A strict-correlation bound on the ground state of three electrons hopping on 9 sites of a square lattice

A finite lattice model has three spin-polarized electrons, at most one per site. The sites are A (0,0), B (1,0), C (2,0), D (0,1), E (1,1), F (2,1), G (3,1), H (1,2), J (2,2):

  A B C
  D E F G
    H J

The screened pair energy 120 exp(−r/5)/r is rounded to w = 98, 64, 40, 34, 24, 22, 20 at squared distances r² = 1, 2, 4, 5, 8, 9, 10. A trap 29r² around E gives the rounded site energies v = A 58, B 29, C 58, D 29, E 0, F 29, G 116, H 29, J 58. With n_i counting the particles on site i, the Hamiltonian is Ĥ = T + Σ v_i n_i + W, where W is the total repulsion and T hops with amplitude −t = −5 along the bonds AB, AD, BC, BE, CF, DE, EF, EH, FG, FJ, HJ. E₀ is its lowest eigenvalue.

Bounds are rounded outwards (lower ones down, upper ones up). Gaps come from the printed numbers.

The pair energies are
   B  C  D  E  F  G  H  J
A 98 40 98 64 34 20 34 24
B    98 64 98 64 34 40 34
C       34 64 98 64 34 40
D          98 40 22 64 34
E             98 40 98 64
F                98 64 98
G                   34 64
H                      98

Upper bounds. Without hopping, a best configuration (list of occupied sites) is AFH, with repulsion 34 + 34 + 64 = 132 and site energy 116, so E₀ ≤ 248. A trial vector from diagonalizing 84 states gives E₀ ≤ 235.38, with ⟨n⟩ = A 0.28, B 0.23, C 0.52, D 0.68, E 0.03, F 0.27, G 0.003, H 0.73, J 0.24 (rounding makes them total 2.98). Gaps are relative to the 12.62 that hopping gains.

Lower bounds. For any potential u, Ĥ = (T + Σ (v_i + u_i) n_i) + (W − Σ u_i n_i). The first part describes free fermions, and is at least the sum of its lowest filled levels, which are rounded down here. The second is classical, and is at least its minimum over the 84 configurations.
1. Take u = 0. The filled levels sum to −3.24 + 27.28 + 27.76 = 51.80. The classical minimum is 88, at AGH. So E₀ ≥ 139.80 (gap 757%).
2. Take u = −v, which leaves bare hopping. The filled levels sum to −13.72 − 7.58 − 5.00 = −26.30. The classical minimum is 132 + 116 = 248, at AFH (tied with BDJ and CDH). So E₀ ≥ 221.70 (gap 108%).
3. Take the mean field of the trial occupations, Σ_{j≠i} w_ij ⟨n_j⟩, rounded and shifted: u = (32, 60, 0, 9, 134, 56, 10, 4, 39). The filled levels sum to 32.34 + 37.26 + 56.28 = 125.88. The classical minimum is 152 − 205 = −53, at AEJ. So E₀ ≥ 72.88 (gap 1288%).
4. Maximize over u, which is Kohn–Sham theory with the strictly correlated functional, and round: u = (27, 60, 34, 54, 107, 61, 0, 54, 28). The filled levels sum to 75.84 + 78.13 + 83.21 = 237.18. The classical minimum is 124 − 134 = −10, at AEG (tied with AEJ, AFH, BDJ and CDH). So E₀ ≥ 227.18 (gap 65%).

Before u is rounded, mixtures of the free ground states and of the classical minima share one density, A 0.39, B 0.32, C 0.28, D 0.61, E 0.06, F 0.34, G 0.01, H 0.62, J 0.37 (uncertified). The determinant of the filled levels is itself a trial state, with energy at most 249.6, which is worse than not hopping at all. The gap of 8.20 has two sources: the trial vector lies 4.49 above step 4's sum of levels and 3.71 above its classical minimum. Eight of the vector's likeliest configurations are
configuration | repulsion W | Σu | W − Σu above its minimum | probability
CDH | 34 + 34 + 64 = 132 | 142 | 0 | 0.283
AFH | 34 + 34 + 64 = 132 | 142 | 0 | 0.146
BDJ | 64 + 34 + 34 = 132 | 142 | 0 | 0.115
ACH | 40 + 34 + 34 = 108 | 115 | 3 | 0.111
CDJ | 34 + 40 + 34 = 108 | 116 | 2 | 0.102
DFH | 40 + 64 + 64 = 168 | 169 | 9 | 0.081
BDH | 64 + 40 + 64 = 168 | 168 | 10 | 0.070
BFH | 64 + 40 + 64 = 168 | 175 | 3 | 0.018

Changing the hopping, with u optimized anew and each gap relative to that hopping's gain:
t | E₀ ≥, with u = 0 | E₀ ≥, best u | E₀ ≤ | gap
2 | 144.9 | 240.12 | 244.72 | 140%
5 | 139.8 | 227.18 | 235.38 | 65%
20 | 82.4 | 154.74 | 171.01 | 21%
50 | −65.3 | −0.13 | 21.44 | 9.5%
200 | −846.5 | −787.01 | −761.13 | 2.6%